Casimir inequalities for a spin-(½, ½, 1) Heisenberg strip with three sites, one hexagon and one octagon per cell

Each cell n ∈ ℤ has spins aₙ, bₙ and cₙ of lengths ½, ½ and 1 (ħ = 1), and

H = Σₙ [aₙ·bₙ + bₙ·aₙ₊₁ + aₙ·cₙ + cₙ·aₙ₊₂].

Bound the ground-state energy per cell, e, in exact rationals by adding angular momenta.

Bounds and percentage ranges are rounded outwards (lower ends down, upper ends up), but a fraction's decimal after ≈ is rounded to the nearest. The gap and percentages come from the printed bounds.

Averaged over n, let x = ⟨aₙ·bₙ + bₙ·aₙ₊₁⟩/2 and y = ⟨aₙ·cₙ + cₙ·aₙ₊₂⟩/2, so that e = 2x + 2y. A block here is two groups of spins, with one coupling inside each and one between them. The pairs in a group of total length A add up to [A(A + 1) − Σs(s + 1)]/2, and groups of lengths A ≥ B have a scalar product in [−B(A + 1), AB]. A block's lowest level, averaged over its images under the lattice's symmetries, is a linear inequality on the means, and a linear program combines these.

Single bonds give x ≥ −3/4 and y ≥ −1, so e ≥ −3/2 − 2 = −7/2 = −3.5.

Blocks of three spins:
- a₁·(b₁ + c₁) ≥ −½×(3/2 + 1), so x + y ≥ −5/4 (the last optimum had −7/4).
Then e = 2(x + y) ≥ −5/2 = −2.5. An optimal point is x = −1/2, y = −3/4.

Blocks of four spins:
- a₂·(b₁ + b₂ + c₂) ≥ −½×(2 + 1), so 2x + y ≥ −3/2 (was −7/4).
- a₃·(c₁ + b₂ + c₃) ≥ −½×(5/2 + 1), so x + 2y ≥ −7/4 (was −2).
Then e = (2/3)(2x + y) + (2/3)(x + 2y) ≥ −1 − 7/6 = −13/6 ≈ −2.1667. An optimal point is x = −5/12, y = −2/3.

Blocks of five spins:
- a₃·(c₁ + b₂ + b₃ + c₃) ≥ −½×(3 + 1), so x + y ≥ −1 (was −13/12).
Then e = 2(x + y) ≥ −2. An optimal point is x = −1/2, y = −1/2. Such blocks of six gain nothing in x and y alone.

All two-group blocks of up to six among nine consecutive spins (ordered a₁, b₁, c₁, a₂, …), with 16 unknowns, stay at −2.

From above, take products of blocks in which two groups at full length are coupled to their least total spin. The projection theorem gives the moments, and a bond between blocks has their product. Periods of 1, 2 and 3 cells were searched.
- Single spins, repeated every cell: point a₁ up and b₁, c₁ down. Then x = −1/4 and y = −1/2, so e ≤ −3/2 = −1.5.
- Pairs: nothing lower was found.
- Up to five spins, repeated every three cells: couple b₁ + b₂ + c₂ (spin 2) with a₂ to total spin 3/2, pointing down, so that, for example, ⟨b₁·a₂⟩ = −3/8, ⟨a₂·c₂⟩ = −3/4, ⟨bᶻ₁⟩ = −9/20, ⟨cᶻ₂⟩ = −9/10 and ⟨aᶻ₂⟩ = 3/10; couple c₁ + b₃ + c₃ (spin 5/2) with a₃ to total spin 2, pointing down, so that, for example, ⟨a₃·b₃⟩ = −7/20, ⟨c₁·a₃⟩ = −7/10, ⟨bᶻ₃⟩ = −7/15, ⟨cᶻ₁⟩ = −14/15 and ⟨aᶻ₃⟩ = 1/3; point a₁ up. Then x = (−9/40 − 2×3/8 − 7/20 − 3/20 − 7/30)/6 = −41/144 and y = (−7/15 − 3/4 − 2×7/10 − 9/20 − 7/25)/6 = −251/450, so e ≤ −337/200 = −1.685.

Numerically, locally translation-invariant density matrices on 9 spins certify e ≥ −1.976 (0.6 s for the best cluster tried), and a matrix-product state of bond dimension 32 certifies e ≤ −1.952 (0.9 s). The gap between the rational bounds −2 and −337/200 is 0.315, about 16% of |e| ≈ 1.952. By the numerical bounds, the rational lower bound's own error is 7 to 16% of that gap.

The matrix-product state has x = −0.321 and y = −0.655 (uncertified).

With coupling J on the y bonds, e = 2x + 2Jy. Other blocks then matter too:
- b₁·(a₁ + a₂) ≥ −½×(1 + 1), so x ≥ −1/2.
- a₃·(c₁ + c₃) ≥ −½×(2 + 1), so y ≥ −3/4.

J | optimal x, y | e ≥
0 to 1 | −1/2, −1/2 | −1 − J
1 to 4 | −1/4, −3/4 | −1/2 − (3/2)J